A one-dimensional complex ABCD with contact forces

The real line holds one particle A of mass 1 and charge −1, one particle B of mass 5 and charge 1, one particle C of mass 3 and charge 1 and one particle D of mass 1 and charge 2. H = Σpᵢ²/2mᵢ + Σgᵢⱼδ(xᵢ − xⱼ) over six pairs (ħ = 1), with the charges' products g(AB) = −1, g(AC) = −1, g(AD) = −2, g(BC) = 1, g(BD) = 2 and g(CD) = 2. Is ABCD stable, and where is the bottom E of its spectrum?

Decimal bounds are rounded outwards (lower ones down, upper ones up). Percentages come from the printed bounds.

A pair of reduced mass μ has the cusp exp(−κ|x|), with κ = −μg: κ(AB) = 1 × 5/6 = 5/6, κ(AC) = 1 × 3/4 = 3/4, κ(AD) = 2 × 1/2 = 1, κ(BC) = −1 × 15/8 = −15/8, κ(BD) = −2 × 5/6 = −5/3 and κ(CD) = −2 × 3/4 = −3/2. So AB is bound at −½ × 5/6 × 1 = −5/12, AC is bound at −½ × 3/4 × 1 = −3/8 and AD is bound at −½ × 1 × 2 = −1.

Hall–Post: the internal kinetic energy is the sum of the pairs' relative ones with weights (mᵢ + mⱼ)/10, and each weight divides that pair's energy. Dropping the BC, BD and CD repulsion leaves E ≥ −(5/12)/(3/5) − (3/8)/(2/5) − 1/(1/5) = −955/144 ≥ −6.6320.

Barta: E is at least the least Hψ/ψ of any positive ψ. The product ψ of the six cusps cancels every δ, and decays in each gap at the rate a = Σκ of the pairs spanning it. With vᵢ = −∂ᵢ ln ψ/mᵢ, the twelve orderings up to reflection have
ordering | a | v | Hψ/ψ = −Σ½mv²
ABCD | 31/12, −43/24, −13/6 | −31/12, 7/8, 1/8, −13/6 | −2195/288
ABDC | 31/12, −43/24, −21/8 | −31/12, 7/8, 5/6, −7/8 | −1943/288
ACBD | 31/12, −37/24, −13/6 | −31/12, 11/8, 1/8, −13/6 | −2465/288
ACDB | 31/12, −37/24, −65/24 | −31/12, 11/8, 7/6, −13/24 | −2185/288
ADBC | 31/12, −19/12, −21/8 | −31/12, 25/6, 5/24, −7/8 | −3823/288
ADCB | 31/12, −19/12, −65/24 | −31/12, 25/6, 3/8, −13/24 | −3733/288
BACD | −65/24, −43/24, −13/6 | 13/24, −11/12, 1/8, −13/6 | −1015/288
BADC | −65/24, −43/24, −21/8 | 13/24, −11/12, 5/6, −7/8 | −763/288
BCAD | −65/24, −19/12, −13/6 | 13/24, −3/8, 7/12, −13/6 | −997/288
BDAC | −65/24, −37/24, −21/8 | 13/24, −7/6, 13/12, −7/8 | −907/288
CABD | −21/8, −37/24, −13/6 | 7/8, −13/12, 1/8, −13/6 | −1187/288
CBAD | −21/8, −19/12, −13/6 | 7/8, −5/24, 7/12, −13/6 | −1087/288
The least value, in ADBC, proves E ≥ −3823/288 ≥ −13.2744. The rate between B and ACD is −65/24, so ψ is not normalizable and is no trial state.

The v need not be a gradient. Squaring ∂ᵢ + mᵢvᵢ proves E ≥ −max Σ½mv² whenever the separation speeds of two neighbours, before and after their exchange, add up to at least −2g: 2 for AB, 2 for AC, 4 for AD, −2 for BC, −4 for BD and −4 for CD. The optimum rounds to this, with v reversed and negated in mirror images.
ordering | v | Σ½mv²
ABCD | −1.67, 0.34, 0.01, −0.06 | 1.6854
ABDC | −1.64, 0.35, 0.02, −0.03 | 1.6526
ACBD | −1.61, 0.54, 0, 0 | 1.73345
ACDB | −1.54, 0.55, 0.03, −0.02 | 1.641
ADBC | −1.31, 1.32, 0, 0 | 1.72925
ADCB | −1.29, 1.32, 0, −0.01 | 1.7035
BACD | −0.43, −0.42, 0.87, −0.03 | 1.68625
BADC | −0.29, −0.25, 1.69, −0.01 | 1.6697
BCAD | 0, −0.57, 0.15, 1.55 | 1.69985
BDAC | 0.01, −1.64, 0.44, 0.39 | 1.67
CABD | −0.66, −0.81, 0.55, 0 | 1.7377
CBAD | 0, −0.38, 0.26, 1.63 | 1.72325
In ADBC, for instance, AD has 2.63 + 1.37 = 4 with DABC, DB has −1.32 − 0.33 = −1.65 with ABDC and BC has 0 − 0.01 = −0.01 with ADCB. Hence E ≥ −1.7377.

For an upper bound, let the rate in a gap depend freely on the two groups that it separates: a = 1.8 for A–BCD, 0.01 for B–ACD, 0.01 for C–ABD, 0.84 for D–ABC, 1 for AB–CD, 1 for AC–BD and 0.55 for AD–BC.
ordering | probability, rounded to sum to 1 | v | Σ½mv² | contacts Σga
ABCD | under 0.0001 | −1.8, 0.16, 4/75, 0.84 | 2.041 | −1.8 + 1 + 1.68 = 0.88
ABDC | 0.0027 | −1.8, 0.16, 0.99, 1/300 | 2.174 | −1.8 + 2 + 0.02 = 0.22
ACBD | under 0.0001 | −1.8, 4/15, 0.032, 0.84 | 2.082 | −1.8 + 1 + 1.68 = 0.88
ACDB | 0.0027 | −1.8, 4/15, 0.99, 0.002 | 2.217 | −1.8 + 2 + 0.02 = 0.22
ADBC | 0.0048 | −1.8, 1.25, 0.108, 1/300 | 2.430 | −3.6 + 1.1 + 0.01 = −2.49
ADCB | 0.0048 | −1.8, 1.25, 0.18, 0.002 | 2.450 | −3.6 + 1.1 + 0.01 = −2.49
BACD | 0.0057 | −0.002, −0.99, 4/75, 0.84 | 0.8471 | −0.01 − 1 + 1.68 = 0.67
BADC | 0.4765 | −0.002, −0.99, 0.99, 1/300 | 0.9801 | −0.01 − 2 + 0.02 = −1.99
BCAD | 0.0103 | −0.002, −0.18, −0.29, 0.84 | 0.4435 | 0.01 − 0.55 − 1.68 = −2.22
BDAC | 0.4765 | −0.002, −0.99, 0.99, 1/300 | 0.9801 | 0.02 − 2 − 0.01 = −1.99
CABD | 0.0057 | −1/300, −0.99, 0.032, 0.84 | 0.8454 | −0.01 − 1 + 1.68 = 0.67
CBAD | 0.0103 | −1/300, −0.108, −0.29, 0.84 | 0.4240 | 0.01 − 0.55 − 1.68 = −2.22
The unrounded entries give E ≤ −0.9696, and sums of 3, 8 and 24 such functions give −0.9945, −0.9979 and −0.9986 (0.49 s).

Against E ≤ −1, the energy of separated fragments, relative gaps are 563% for Hall–Post, 1227% for Barta and 73% for the unrounded v, whose bound is −1.7301 (10 ms). Dropping the BC repulsion lowers that to −1.815. Dropping the BD repulsion lowers that to −1.931. Dropping the CD repulsion lowers that to −1.929.

The same bound on the fragments gives thresholds of at least −1.3871 for C + ABD, at least −1.3118 for B + ACD, −1 for AD + BC, at least −0.9035 for D + ABC, −5/12 for AB + CD, −3/8 for AC + BD and 0 for A + BCD. The upper bound is not below the value for C + ABD, so stability is left open.